Sturmian bounds for H₆⁵⁺ as a piece of the triangular lattice

Nuclei 1–6, each of charge 1, are fixed in the xy plane at (0,0), (1,1), (2,2), (3,1), (4,0) and (5,1), with x in units of 0.75 and y in units of 0.75√3. An electron in ℝ³, at distances r₁, …, r₆ from them, has H = −½Δ − 1/r₁ − … − 1/r₆ in atomic units. We enclose its ground energy E.

Bounds are rounded outwards (lower ones down, upper ones up), and the ratios Mv/v up for E's lower bound and down for its upper one. Gaps and percentages of −E come from the printed bounds.

The point group is Cs, and no two sites are equivalent. The table gives the distances Rᵢⱼ, the potential of the other charges Zⱼ, and ⟨H⟩ (rounded up) in each nucleus's own 1s orbital. Distances, overlaps and matrices are shown rounded, but used unrounded.
site | to 1 | to 2 | to 3 | to 4 | to 5 | to 6 | Σ Zⱼ/Rᵢⱼ | 1s energy
1 | 0 | 1.5 | 3 | 2.60 | 3 | 3.97 | 1.97 | −2.37
2 | 1.5 | 0 | 1.5 | 1.5 | 2.60 | 3 | 2.72 | −2.95
3 | 3 | 1.5 | 0 | 1.5 | 3 | 2.60 | 2.38 | −2.70
4 | 2.60 | 1.5 | 1.5 | 0 | 1.5 | 1.5 | 3.05 | −3.21
5 | 3 | 2.60 | 3 | 1.5 | 0 | 1.5 | 2.38 | −2.70
6 | 3.97 | 3 | 2.60 | 1.5 | 1.5 | 0 | 2.30 | −2.62
Site 4 gives E ≤ −3.21, and merging all 6 units of charge gives E ≥ −18.

In the inner product of −½Δ + k²/2, k/rᵢ = Σₙ Pᵢₙ/n, where Pᵢₙ projects on the n² Sturmians of shell n about site i (hydrogen orbitals, all with exponent k). So H ≥ −k²/2 exactly when K = Σ ZᵢPᵢₙ/n is at most k (Birman–Schwinger). Past shell N, replacing 1/n by 1/(N+1) raises K and gives a lower bound on E, while replacing it by 0 gives an upper bound. As Σₙ Pᵢₙ = 1, either leaves a finite matrix.

For N = 1, K ≤ 3 + ½Σ ZᵢPᵢ₁, and that sum's nonzero eigenvalues are those of Mᵢⱼ = S(Rᵢⱼ)Zⱼ, with the overlap S(R) = (1+kR)e^(−kR). For a positive v, the top one lies between the least and greatest (Mv)ᵢ/vᵢ (Collatz–Wielandt). At k = 3.6, S(1.5) = 0.029, S(2.60) = 0.00090 and the rest are under 0.0005. Here are M and a v:
M | 1 | 2 | 3 | 4 | 5 | 6 | v | Mv/v
1 | 1 | 0.029 | <0.001 | 0.001 | <0.001 | <0.001 | 1 | 1.031
2 | 0.029 | 1 | 0.029 | 0.029 | 0.001 | <0.001 | 1 | 1.088
3 | <0.001 | 0.029 | 1 | 0.029 | <0.001 | 0.001 | 1 | 1.060
4 | 0.001 | 0.029 | 0.029 | 1 | 0.029 | 0.029 | 1 | 1.117
5 | <0.001 | 0.001 | <0.001 | 0.029 | 1 | 0.029 | 1 | 1.060
6 | <0.001 | <0.001 | 0.001 | 0.029 | 0.029 | 1 | 1 | 1.059
So K ≤ 3 + 1.117/2 ≤ 3.6, and E ≥ −6.48.
For the upper bound, K ≥ Σ ZᵢPᵢ₁. At k = 1.75, S(1.5) = 0.263, S(2.60) = 0.059, S(3) = 0.033 and S(3.97) = 0.0077. Here are M and a v:
M | 1 | 2 | 3 | 4 | 5 | 6 | v | Mv/v
1 | 1 | 0.263 | 0.033 | 0.059 | 0.033 | 0.008 | 7 | 1.750
2 | 0.263 | 1 | 0.263 | 0.263 | 0.059 | 0.033 | 13 | 1.804
3 | 0.033 | 0.263 | 1 | 0.263 | 0.033 | 0.059 | 12 | 1.759
4 | 0.059 | 0.263 | 0.263 | 1 | 0.263 | 0.263 | 17 | 1.750
5 | 0.033 | 0.059 | 0.033 | 0.263 | 1 | 0.263 | 11 | 1.794
6 | 0.008 | 0.033 | 0.059 | 0.263 | 0.263 | 1 | 11 | 1.776
So K reaches 1.750 ≥ 1.75, and E ≤ −1.53125.

More shells, with k tuned, give these bounds in interval arithmetic. Only functions invariant under Cs are needed, as the ground state is positive.
N | functions | tail 6/(N+1) | lower | upper | gap/(−E) | time
1 | 6 | 3 | −6.28 | −1.55 | 135% | 20 ms
2 | 24 | 2 | −4.13 | −2.33 | 51% | 20 ms
3 | 60 | 3/2 | −3.67 | −2.95 | 21% | 20 ms
4 | 120 | 6/5 | −3.56 | −3.30 | 7.4% | 30 ms
6 | 336 | 6/7 | −3.523 | −3.483 | 1.1% | 80 ms
8 | 720 | 2/3 | −3.516 | −3.500 | 0.46% | 0.4 s
11 | 1716 | 1/2 | −3.5123 | −3.5059 | 0.18% | 2.7 s
From N = 6 to 11 the gap falls like N^−3.0. The upper bound passes site 4's −3.21 by N = 4. An uncertified Ritz calculation in 294 Gaussians gives −3.5100.

A cut only misprices the weight beyond it. Here, uncertified, are the N = 11 trial state's weights ⟨Pᵢₙ⟩ in percent, the Gaussians' ⟨1/rᵢ⟩ = −∂E/∂Zᵢ, and the same derivative of the N = 2 lower bound.
site | n=1 | 2 | 3 | 4 | 5 | 6 | n>6 | ⟨1/rᵢ⟩ | at N=2
1 | 1.4 | 6.7 | 19.7 | 30.7 | 24.7 | 9.9 | 6.9 | 0.437 | 0.797
2 | 19.7 | 30.0 | 29.0 | 14.3 | 4.2 | 1.2 | 1.6 | 0.816 | 1.13
3 | 11.4 | 27.3 | 35.2 | 18.4 | 4.5 | 1.4 | 1.8 | 0.709 | 1.05
4 | 48.2 | 35.2 | 13.2 | 1.8 | 0.9 | 0.1 | 0.6 | 1.18 | 1.49
5 | 9.0 | 22.2 | 32.3 | 23.0 | 8.7 | 2.2 | 2.6 | 0.646 | 1.01
6 | 7.3 | 19.9 | 31.7 | 24.5 | 10.3 | 3.2 | 3.1 | 0.611 | 1.00
So ⟨−½Δ⟩ ≈ −3.510 + 0.437 + 0.816 + 0.709 + 1.18 + 0.646 + 0.611 ≈ 0.89. Cutting only some sites from 8 shells to 2 drops the lower bound from −3.516 to −3.690 for {1} (5.0% of −E), −3.614 for {6} (2.8%), −3.600 for {5} (2.4%), −3.574 for {3} (1.7%), −3.565 for {2} (1.4%) and −3.526 for {4} (0.29%).

Taking one nucleus away, with the others fixed, releases its repulsion less the rise in E:
removed | N | new E | repulsion lost | net energy released
1 | 16 | [−3.1041, −3.1024] | [1.9702, 1.9703] | [1.5603, 1.5685]
2 | 10 | [−2.8714, −2.8634] | [2.7182, 2.7183] | [2.069, 2.084]
3 | 10 | [−2.9122, −2.9048] | [2.3849, 2.3850] | [1.777, 1.792]
4 | 10 | [−2.5760, −2.5674] | [3.0515, 3.0516] | [2.106, 2.122]
5 | 10 | [−2.9668, −2.9596] | [2.3849, 2.3850] | [1.832, 1.846]
6 | 12 | [−2.9944, −2.9902] | [2.3035, 2.3036] | [1.781, 1.793]
Losing nucleus 4 provably releases most among these.